Completing the square for a hindered plane rotor

(a) A plane rotor has H = −d²/dθ² + V with V = −(1/2) cos 2θ + cos 4θ, on 2π-periodic functions and in units of its rotational constant. E₀ is its lowest energy. Bound E₀ from below by factorizing H, and from above by a trial state.
(b) As in (a), with V = −cos 2θ + cos 4θ.

Bounds are rounded outwards (lower ones down, upper ones up). Gaps, and the percentages by which bounds miss, come from the rounded numbers as printed.

(a) The ground state has no node, so work among states even in θ. With c = cos θ ∈ [−1, 1], V = 8c⁴ − 9c² + 3/2.

For real W(θ), integrating ‖ψ′ + Wψ‖² by parts gives H = A†A + U, with A = d/dθ + W and U = V + W′ − W². As A†A ≥ 0, E₀ ≥ inf U, and a number lies under U if the difference can be written with no negative term.

With W = ac³ sin θ, U = a²c⁸ − a²c⁶ + (4a + 8)c⁴ − (3a + 9)c² + 3/2, and inf U is largest near a = −0.790. For W = −c³ sin θ,
  W′ = 3c² − 4c⁴ and W² = c⁶ − c⁸
  U = c⁸ − c⁶ + 4c⁴ − 6c² + 3/2
  U + 7/8 = c⁸ − c⁶ + 4c⁴ − 6c² + 19/8 = (c² − 3/4)²(c⁴ + c²/2 + 67/16) + 5/256 ≥ 0
so E₀ ≥ −7/8 = −0.875.

With W = (bc³ + ac) sin θ, U = b²c⁸ + (2ab − b²)c⁶ + (a² − 2ab + 4b + 8)c⁴ + (−a² + 2a − 3b − 9)c² + 3/2 − a, and inf U is largest near a = 1.36 and b = −1.95. For W = (34c/25 − 39c³/20) sin θ,
  W′ = −39c⁴/5 + 857c²/100 − 34/25 and W² = −1521c⁸/400 + 18213c⁶/2000 − 4471c⁴/625 + 1156c²/625
  U = 1521c⁸/400 − 18213c⁶/2000 + 4596c⁴/625 − 5699c²/2500 + 7/50
  U + 51/500 = (1521/400)(c⁴ − 467c²/390 + 1/4)² + (1 − c²)(57/20000 − c²/8000) + 239/160000 ≥ 0
so E₀ ≥ −51/500 = −0.102.

Upper bound. The mean energy of any trial state is at least E₀. Take ψ = 1 + c²/4, so that ψ′ = −(c/2) sin θ. Averaging over the normalized measure, ⟨cⁿ⁺²⟩/⟨cⁿ⟩ = (n + 1)/(n + 2) and odd moments vanish, so ⟨c²⟩ = 1/2, ⟨c⁴⟩ = 3/8, ⟨c⁶⟩ = 5/16 and ⟨c⁸⟩ = 35/128. Then
  norm = ⟨c⁴/16 + c²/2 + 1⟩ = 3/128 + 1/4 + 1 = 163/128
  kinetic = ⟨−c⁴/4 + c²/4⟩ = −3/32 + 1/8 = 1/32
  potential = ⟨c⁸/2 + 55c⁶/16 + 115c⁴/32 − 33c²/4 + 3/2⟩ = 35/256 + 275/256 + 345/256 − 33/8 + 3/2 = −17/256
and E₀ ≤ (1/32 − 17/256)/(163/128) = −9/326 < −0.02760.

A more flexible state does better. Take ψ = 1 + 17c²/20 − 3c⁴/5, so that ψ′ = (12c³/5 − 17c/10) sin θ. With ⟨c¹⁰⟩ = 63/256 and ⟨c¹²⟩ = 231/1024 as well,
  norm = ⟨9c⁸/25 − 51c⁶/50 − 191c⁴/400 + 17c²/10 + 1⟩ = 63/640 − 51/160 − 573/3200 + 17/20 + 1 = 2321/1600
  kinetic = ⟨−144c⁸/25 + 348c⁶/25 − 221c⁴/20 + 289c²/100⟩ = −63/40 + 87/20 − 663/160 + 289/200 = 61/800
  potential = ⟨72c¹²/25 − 57c¹⁰/5 + 59c⁸/10 + 6547c⁶/400 − 6413c⁴/800 − 129c²/20 + 3/2⟩ = 2079/3200 − 3591/1280 + 413/256 + 6547/1280 − 19239/6400 − 129/40 + 3/2 = −127/800
and E₀ ≤ (61/800 − 127/800)/(2321/1600) = −12/211 < −0.05687.

So −0.10200 ≤ E₀ ≤ −0.05687, a gap of 4.6% of the zero-point energy (0.974). Numerically (uncertified) E₀ ≈ −0.056982. On the same scale the lower bounds −0.87500 and −0.10200 miss it by 84% and 4.6%, and the upper bounds −0.02760 and −0.05687 by 3.0% and 0.011%. In the numerical state, and for the last W, ⟨A†A⟩ makes up 1% of E₀ + 51/500 and ⟨U + 51/500⟩ the other 99%.

(b) With c = cos θ ∈ [−1, 1], V = 8c⁴ − 10c² + 2.

With W = ac³ sin θ, U = a²c⁸ − a²c⁶ + (4a + 8)c⁴ − (3a + 10)c² + 2, and inf U is largest near a = −0.511. For W = −c³ sin θ,
  W′ = 3c² − 4c⁴ and W² = c⁶ − c⁸
  U = c⁸ − c⁶ + 4c⁴ − 7c² + 2
  U + 7/6 = c⁸ − c⁶ + 4c⁴ − 7c² + 19/6 = (c² − 3/4)²(c⁴ + c²/2 + 77/752) + (192/47)(c² − 335/384)² ≥ 0
so E₀ ≥ −7/6 > −1.1667.

With W = (bc³ + ac) sin θ, U = b²c⁸ + (2ab − b²)c⁶ + (a² − 2ab + 4b + 8)c⁴ + (−a² + 2a − 3b − 10)c² + 2 − a, and inf U is largest near a = 1.70 and b = −1.90. For W = (17c/10 − 19c³/10) sin θ,
  W′ = −38c⁴/5 + 91c²/10 − 17/10 and W² = −361c⁸/100 + 1007c⁶/100 − 187c⁴/20 + 289c²/100
  U = 361c⁸/100 − 1007c⁶/100 + 39c⁴/4 − 379c²/100 + 3/10
  U + 11/50 = (361/100)(c⁴ − 53c²/38 + 3/8)² + (1/50)(c² − 11/32)² + 511/51200 ≥ 0
so E₀ ≥ −11/50 = −0.22.

Upper bound. Take ψ = 1 + c²/2, so that ψ′ = −c sin θ. Averaging over the normalized measure, ⟨cⁿ⁺²⟩/⟨cⁿ⟩ = (n + 1)/(n + 2) and odd moments vanish, so ⟨c²⟩ = 1/2, ⟨c⁴⟩ = 3/8, ⟨c⁶⟩ = 5/16 and ⟨c⁸⟩ = 35/128. Then
  norm = ⟨c⁴/4 + c² + 1⟩ = 3/32 + 1/2 + 1 = 51/32
  kinetic = ⟨−c⁴ + c²⟩ = −3/8 + 1/2 = 1/8
  potential = ⟨2c⁸ + 11c⁶/2 − 3c⁴/2 − 8c² + 2⟩ = 35/64 + 55/32 − 9/16 − 4 + 2 = −19/64
and E₀ ≤ (1/8 − 19/64)/(51/32) = −11/102 < −0.1078.

A more flexible state does better. Take ψ = 1 + 6c²/5 − 3c⁴/5, so that ψ′ = (12c³/5 − 12c/5) sin θ. With ⟨c¹⁰⟩ = 63/256 and ⟨c¹²⟩ = 231/1024 as well,
  norm = ⟨9c⁸/25 − 36c⁶/25 + 6c⁴/25 + 12c²/5 + 1⟩ = 63/640 − 9/20 + 9/100 + 6/5 + 1 = 6203/3200
  kinetic = ⟨−144c⁸/25 + 432c⁶/25 − 432c⁴/25 + 144c²/25⟩ = −63/40 + 27/5 − 162/25 + 72/25 = 9/40
  potential = ⟨72c¹²/25 − 378c¹⁰/25 + 426c⁸/25 + 348c⁶/25 − 388c⁴/25 − 26c²/5 + 2⟩ = 2079/3200 − 11907/3200 + 1491/320 + 87/20 − 291/50 − 13/5 + 2 = −771/1600
and E₀ ≤ (9/40 − 771/1600)/(6203/3200) = −822/6203 < −0.1325.

So −0.2200 ≤ E₀ ≤ −0.1325, a gap of 8.8% of the zero-point energy (0.992). Numerically (uncertified) E₀ ≈ −0.13292. On the same scale the lower bounds −1.1667 and −0.2200 miss it by 104% and 8.8%, and the upper bounds −0.1078 and −0.1325 by 2.5% and 0.042%. In the numerical state, and for the last W, ⟨A†A⟩ makes up 3% of E₀ + 11/50 and ⟨U + 11/50⟩ the other 97%.